An electron in a layer with image forces, an electric field and a Neumann wall: Temple and Lehmann bounds

In effective atomic units, H = −½ d²/dz² − 0.25/z − 0.01z acts in the 1D continuum region 0 < z < 10, with ψ = 0 at z = 0 and ∂ψ/∂z = 0 at z = 10. The 1/z term is the attraction to an image charge. The electric force is 0.01, towards the right wall. Enclose E, the lowest level.

Bounds, including intermediate ones, are rounded outwards (lower ones down, upper ones up). Gaps and percentages come from the printed numbers.

If E < ρ ≤ E₂, the second level, then (H − E)(H − ρ) ≥ 0. That gives Temple's E ≥ ⟨H⟩ − variance/(ρ − ⟨H⟩) whenever ⟨H⟩ < ρ. A polynomial with one node whose local energy Hψ/ψ is proved to exceed −0.0154 shows that E₂ does too. Rounding down, take ρ = −0.016.

Put z = 10x and write ψ = f(x). On 0 < x < 1,
  Hf = [−x f″ − (5 + 20x²)f]/(200x).
The measure is dx, and f needs f(0) = 0 and f′(1) = 0. The first three basis functions are
  f₁ = 2x − x²,  Hf₁ = −1/25 + (1/40)x − (1/5)x² + (1/10)x³
  f₂ = 3x² − 2x³,  Hf₂ = −3/100 − (3/200)x + (1/20)x² − (3/10)x³ + (1/5)x⁴
  f₃ = 4x³ − 3x⁴,  Hf₃ = −(3/25)x + (2/25)x² + (3/40)x³ − (2/5)x⁴ + (3/10)x⁵
i, j | ⟨fᵢ, fⱼ⟩ | ⟨fᵢ, Hfⱼ⟩ | ⟨Hfᵢ, Hfⱼ⟩
1, 1 | 8/15 | −127/2400 | 1513/280000
1, 2 | 13/30 | −29/672 | 353/80000
2, 2 | 13/35 | −2981/84000 | 4547/1260000
1, 3 | 38/105 | −383/10500 | 3049/840000
2, 3 | 9/28 | −317/10500 | 14969/5040000
3, 3 | 2/7 | −1431/56000 | 49789/19800000

Alone, f₁ has ⟨H⟩ = −127/1280 ≈ −0.099219 and variance 2.873e-4. Subtracting 2.873e-4/0.08322 ≈ 0.003452 gives E ≥ −0.10268.
The 2×2 secular equation 455000ε² + 52080ε + 687 = 0 has roots −0.099248 and −0.015213 (rounded up), so E ≤ −0.099248. Lehmann's vector, which maximizes the Temple bound, is near
  f = 2f₁ − f₂ = 4x − 5x² + 2x³,
  Hf = −1/20 + (13/200)x − (9/20)x² + ½x³ − (1/5)x⁴,
with ⟨H⟩ = −2087/21600 ≈ −0.096620 and variance 4.814e-4. Subtracting 4.814e-4/0.08062 ≈ 0.005971 gives E ≥ −0.10260.
The 3×3 secular equation ε³ − 0.0685938ε² − 0.0196303ε − 2.81441e-4 ≈ 0 has roots −0.099818, −0.015343 and 0.18376 (rounded up), so E ≤ −0.099818. Lehmann's vector is near
  f = f₁ − f₂ + f₃ = 2x − 4x² + 6x³ − 3x⁴,
  Hf = −1/100 − (2/25)x − (17/100)x² + (19/40)x³ − (3/5)x⁴ + (3/10)x⁵,
with ⟨H⟩ = −6757/68000 ≈ −0.0993676 and variance 6.115e-5. Subtracting 6.115e-5/0.08337 ≈ 0.0007335 gives E ≥ −0.100102.

More polynomials close the gap, which is given relative to Δ = E₂ − E ≈ 0.0845:
functions | Ritz upper | Temple with Ritz's vector | Lehmann lower | gap/Δ | seconds
1 | −0.0992 | −0.1027 | −0.1027 | 0.041 | 0.002
2 | −0.0992 | −0.1027 | −0.1026 | 0.040 | 0.002
3 | −0.09981 | −0.10018 | −0.10008 | 0.0032 | 0.004
4 | −0.099837 | −0.099892 | −0.099858 | 2.5e-4 | 0.005
6 | −0.09983862 | −0.09983900 | −0.09983881 | 2.2e-6 | 0.008
8 | −0.09983862548 | −0.09983862685 | −0.09983862608 | 7.1e-9 | 0.01

At ρ = −0.016, raising the lower bound from −0.10008 to −0.09983862608 closes 89% of the 3-function gap.

The lowest level of H + gz is concave in g, with slope ⟨z⟩. Local-energy bounds put it above −0.0991398 at g = 0.0001, above −0.1005386 at g = −0.0001 and below −0.0998386 at g = 0. The two chords give 6.988 ≤ ⟨z⟩ ≤ 7.000.